Effective mass along ∇x from the ground state's density, in a body-centred cubic lattice with space group I4₁32

In the infinite continuum, H = −∇² + (∇²√ρ)/√ρ has ground state √ρ, where

ρ = 1 − 0.08 C₁ − 0.25 C₂
C₁ = sin(x + y) + sin(x − y) + cyclic
C₂ = sin 2x cos y sin z + cyclic

For small k along ∇x the lowest band is φ|k|². Bound φ = m/m*, which is also a mean-field condensate's superfluid fraction at this density. “+ cyclic” adds the two images, under x → y → z → x, of all the terms before it in its sum.

Bounds are rounded outwards (lower ones down, upper ones up). Percentages come from the printed numbers.

For periodic u, the state √ρ exp(iκ(x + u)) has energy κ²J, where J = ⟨ρ|∇(x + u)|²⟩ is a mean over the cell. The best u is exact to order κ², so φ = min J. Subdividing the cell proves 0.38 ≤ ρ ≤ 1.28, so φ ≥ 0.38. By Cauchy–Schwarz, any conserved current also gives a lower bound. A uniform one gives φ ≥ 1/⟨1/ρ⟩ ≥ 0.94, and straight streamlines (Leggett) the mean of each line's harmonic mean, φ ≥ 0.95. At fixed x, ρ averages to 1, so no u(x) improves on φ ≤ 1.

Any u has a residual r = ∇·ρ∇(x + u), and correcting it would lower J by exactly ⟨r (−∇·ρ∇)⁻¹ r⟩. Replacing ρ there by its extremes puts the minimum between J − R/0.38 and J − R/1.28, where R = ⟨r (−∇²)⁻¹ r⟩. These 21 waves are needed, with −∇²f = tf:

wave | t | mean square
f₁ = cos x cos y − sin x sin z | 2 | 1/2
f₂ = cos 2x cos y sin z | 6 | 1/8
f₃ = cos x sin 2y cos z − sin x sin y sin 2z | 6 | 1/4
f₄ = sin x cos 2y sin z + cos x cos y cos 2z | 6 | 1/4
f₅ = sin 2x cos 2y + sin 2x cos 2z | 8 | 1/2
f₆ = cos 3x cos y + sin 3x sin z | 10 | 1/2
f₇ = cos x cos 3y + sin x sin 3z | 10 | 1/2
f₈ = cos 2x sin 2y sin 2z | 12 | 1/8
f₉ = sin 3x cos 2y sin z − cos 3x cos y cos 2z | 14 | 1/4
f₁₀ = cos 3x sin 2y cos z + sin 3x sin y sin 2z | 14 | 1/4
f₁₁ = sin 2x sin 3y cos z + sin 2x sin y cos 3z | 14 | 1/4
f₁₂ = cos 2x cos 3y sin z − cos 2x cos y sin 3z | 14 | 1/4
f₁₃ = cos x cos 3y cos 2z − sin x cos 2y sin 3z | 14 | 1/4
f₁₄ = sin x sin 3y sin 2z + cos x sin 2y cos 3z | 14 | 1/4
f₁₅ = sin 4x | 16 | 1/2
f₁₆ = sin 4x cos 2y − sin 4x cos 2z | 20 | 1/2
f₁₇ = sin 2x cos 4y − sin 2x cos 4z | 20 | 1/2
f₁₈ = sin 3x sin 3y sin 2z − cos 3x sin 2y cos 3z | 22 | 1/4
f₁₉ = cos 2x cos 3y sin 3z | 22 | 1/8
f₂₀ = sin 4x cos 2y cos 2z | 24 | 1/8
f₂₁ = sin 2x cos 4y cos 2z + sin 2x cos 2y cos 4z | 24 | 1/4

∇x·∇C₁ = 2 f₁ and ∇x·∇C₂ = 2 f₂ + f₃. So u = 0 has r = −0.16 f₁ − 0.5 f₂ − 0.25 f₃ and R = 0.16²×(1/2)/2 + 0.5²×(1/8)/6 + 0.25²×(1/4)/6 ≈ 0.01421, giving 0.962 ≤ φ ≤ 0.989. Next vary u in f₁, f₂ and f₃.

−∇·(C₁∇f₁) = 6 f₂ + 3 f₃ + 2 f₅
−∇·(C₂∇f₁) = (1/4) f₁ + (1/4) f₄ + (3/4) f₆ + 2 f₈ + (5/4) f₉ + (5/4) f₁₁
−∇·(C₁∇f₂) = (3/2) f₁ − (5/2) f₄ + (7/2) f₆ + 4 f₈ + (9/2) f₉
−∇·(C₂∇f₂) = (3/8) f₃ + (7/8) f₁₀ − (7/8) f₁₄ + f₁₅ + (5/4) f₁₆ + (11/8) f₁₈ − (3/2) f₂₀
−∇·(C₁∇f₃) = (3/2) f₁ + (5/2) f₄ − (7/2) f₇ + 8 f₈ + (9/2) f₁₁ − (9/2) f₁₃
−∇·(C₂∇f₃) = (3/4) f₂ − (3/8) f₃ + (1/2) f₅ + (7/8) f₁₀ − (7/4) f₁₂ + (7/8) f₁₄ − (5/4) f₁₇ + (11/8) f₁₈ − (11/4) f₁₉ − (3/2) f₂₁

With coefficients c₁, c₂ and c₃, J = 1 + 0.16 c₁ + 0.125 c₂ + 0.125 c₃ + 0.96875 c₁² − 0.12 c₁c₂ − 0.12 c₁c₃ + 0.75 c₂² − 0.046875 c₂c₃ + 1.5234375 c₃². Near its minimum, u = −0.091 f₁ − 0.092 f₂ − 0.046 f₃ has J ≈ 0.984078 and
r = −0.0002475 f₁ − 0.000305 f₂ − 0.0001525 f₃ + 0.0035125 f₄ − 0.02031 f₅ − 0.0428225 f₆ + 0.01288 f₇ − 0.10438 f₈ − 0.0615575 f₉ − 0.0301875 f₁₀ − 0.0449975 f₁₁ + 0.020125 f₁₂ + 0.01656 f₁₃ + 0.0100625 f₁₄ − 0.023 f₁₅ − 0.02875 f₁₆ + 0.014375 f₁₇ − 0.0474375 f₁₈ + 0.031625 f₁₉ + 0.0345 f₂₀ + 0.01725 f₂₁.
Then R ≈ 0.000457 (its largest parts being 25% from f₈, 20% from f₆ and 15% from f₉), so 0.98287 ≤ φ ≤ 0.98373. The best u has the symmetry of ∇x·∇ρ, and all such waves up to a cutoff give:

symmetrized waves in u | J ≤ | φ ≥ | φ ≤ | width/(1 − φ) | time
4 with t ≤ 6 | 0.98408 | 0.98287 | 0.98373 | 5.2% | 1 ms
9 with t ≤ 12 | 0.98383 | 0.98312 | 0.98362 | 3.0% | 1 ms
20 with t ≤ 18 | 0.98364 | 0.98334 | 0.98356 | 1.3% | 4 ms
44 with t ≤ 30 | 0.983516 | 0.983488 | 0.983508 | 0.12% | 4 ms
107 with t ≤ 54 | 0.98350317 | 0.98350209 | 0.98350285 | 0.0046% | 2 ms
241 with t ≤ 94 | 0.98350266 | 0.98350262 | 0.98350265 | 0.00018% | 13 ms

So 1.01677407 ≤ m*/m ≤ 1.01677411. Second order in ρ − 1 gives 1 − 0.01421, which is provably too high, by about 14% of 1 − φ.

Changing the modulation gives:

ρ | second order | certified φ
1 − 0.04 C₁ − 0.125 C₂ | 0.9964 | [0.9962, 0.9963]
1 + 0.04 C₁ + 0.125 C₂ | 0.9964 | [0.9966, 0.9967]
1 − 0.25 C₂ | 0.9922 | [0.9919, 0.9920]
1 − 0.08 C₁ | 0.9936 | [0.9935, 0.9936]